Rydberg blockade on an 8×3 array, at detuning Δ = 4

24 atoms sit on a square grid of spacing 1:
  1  2  3
  4  5  6
  7  8  9
 10 11 12
 13 14 15
 16 17 18
 19 20 21
 22 23 24
A radius of 1.6 blockades 65 pairs. No such pair may be doubly excited. In units of half the Rabi frequency, H = −Σ σˣᵢ − Δk on the allowed configurations, where k counts excited atoms and Δ = 4. Bound the lowest energy E₀.

Bounds, including those on Hψ/ψ, ⟨k⟩ and the cliques' levels, are rounded outwards (lower ones down, upper ones up). Widths come from the printed bounds.

Keeping the blockade only inside the cliques {1,2,4,5}, {3,6}, {7,8,10,11}, {9,12}, {13,16}, {14,15,17,18}, {19,20,22,23}, {21,24} enlarges the space, which can only lower the energy. Each clique is then a superatom whose drive grows as √size, with lowest level −(4 + √(16 + 4×4))/2 > −4.829 and −(4 + √(16 + 4×2))/2 > −4.45, so E₀ ≥ −4×4.829 − 4×4.45 = −37.116.

Off-diagonal elements are ≤ 0, so E₀ ≥ min Hψ/ψ for any ψ > 0 (Barta). The N(k) configurations with k excitations leave at most F(k) atoms free to be excited. Take ψ = 1.54ᵏ. Then Hψ/ψ (last column) is lowest for an excited set that leaves the most free:
k | N | such a set | its free atoms | F | −k/1.54 − 4k − 1.54F ≥
0 | 1 | {} | {1…24} | 24 | −36.96
1 | 24 | {1} | {3,6…24} | 20 | −35.45
2 | 211 | {1,3} | {7…24} | 18 | −37.02
3 | 858 | {1,3,7} | {9,12…24} | 14 | −35.51
4 | 1736 | {1,3,7,9} | {13…24} | 12 | −37.08
5 | 1824 | {1,3,7,9,13} | {15,18…24} | 8 | −35.57
6 | 994 | {1,3,7,9,13,15} | {19…24} | 6 | −37.14
7 | 260 | {1,3,7,9,13,15,19} | {21,24} | 2 | −35.63
8 | 25 | {1,3,7,9,13,15,19,21} | {} | 0 | −37.2
So this ψ gives E₀ ≥ −37.20. From above, ψ = 4.9ᵏ weights the rows by N×24.01ᵏ, mostly k = 6 (4.6%), k = 7 (28.7%) and k = 8 (66.3%). The unrounded weights give ⟨k⟩ ≥ 7.610, so E₀ ≤ −(4 + 2/4.9)⟨k⟩ ≤ −33.54.

Now let ψ be any function of k. Barta gives E₀ ≥ −36.43 if every ratio r(k) = ψ(k+1)/ψ(k) has F(k)r(k) ≤ 36.43 − 4k − k/r(k−1). Rounding each down:
  r(0) = 36.43/24 → 1.517
  r(1) = (36.43 − 4 − 1/1.517)/20 → 1.588
  r(2) = (36.43 − 8 − 2/1.588)/18 → 1.509
  r(3) = (36.43 − 12 − 3/1.509)/14 → 1.602
  r(4) = (36.43 − 16 − 4/1.602)/12 → 1.494
  r(5) = (36.43 − 20 − 5/1.494)/8 → 1.635
  r(6) = (36.43 − 24 − 6/1.635)/6 → 1.46
  r(7) = (36.43 − 28 − 7/1.46)/2 → 1.817
and finally 36.43 − 32 − 8/1.817 ≈ 0.027 ≥ 0. This is a tridiagonal eigenproblem with squared off-diagonals (k+1)F(k) = 24, 40, 54, 56, 60, 48, 42, 16. Rayleigh's upper bound replaces F(k) by its mean (k+1)N(k+1)/N(k), giving 24, 2²×211/24 ≈ 35.2, 3²×858/211 ≈ 36.6, 4²×1736/858 ≈ 32.4, 5²×1824/1736 ≈ 26.3, 6²×994/1824 ≈ 19.6, 7²×260/994 ≈ 12.8, 8²×25/260 ≈ 6.15.

Or each excited atom brings its own factor:
atoms | neighbours | factor | true occupation ≈
1, 3, 22, 24 | 1: {2,4,5} | 2.13 | 0.85
2, 23 | 2: {1,3,4,5,6} | 0.2 | 0.0002
4, 6, 19, 21 | 4: {1,2,5,7,8} | 2.13 | 0.08
7, 9, 16, 18 | 7: {4,5,8,10,11} | 2.13 | 0.61
10, 12, 13, 15 | 10: {7,8,11,13,14} | 2.13 | 0.31
5, 20 | 5: {1,2,3,4,6,7,8,9} | 0.2 | <0.0001
8, 17 | 8: {4,5,6,7,9,10,11,12} | 0.2 | 0.0003
11, 14 | 11: {7,8,9,10,12,13,14,15} | 0.2 | 0.0002
Of the 5933 configurations, none is worse than the first of these three:
  {2,8,14,20} excited, none free: −16 − 4/0.2 ≥ −36.000
  {2,8,14,23} excited, none free: −16 − 4/0.2 ≥ −36.000
  {2,8,17,23} excited, none free: −16 − 4/0.2 ≥ −36.000
So E₀ ≥ −36.000, against −37.20 with one factor.

Barta's and Rayleigh's bounds, each optimized separately, with parameters counted after symmetry and widths relative to the 2.6616 that driving provably gains below −32:
  ψ(k), from the two tridiagonal eigenvalues (8 parameters): [−36.4204, −33.5611], 107%
  a factor per excited atom (8 parameters): [−35.7504, −34.5244], 46%
  × a function of k (15 parameters, 0.1 s): [−35.6285, −34.5253], 41%
  × a factor per free atom (22 parameters, 0.5 s): [−34.8157, −34.6411], 6.6%
  × pair factors at distance 2 in the blockade graph (41 parameters, 0.8 s): [−34.7602, −34.6418], 4.4%
  eigenvector (all 5933 configurations): [−34.6617, −34.6616]

Eigenvectors also give E₀ ≥ −32.815 at Δ = 3.75 and −36.5235 at 4.25. By concavity in Δ, the ground state's ⟨k⟩ lies between 4(34.6616 − 32.815) = 7.3864 and 4(36.5235 − 34.6616) = 7.4476. So a measurement finds one of the 25 maximum independent sets with probability ≥ ⟨k⟩ − 7 ≥ 0.3864 (numerically 0.55).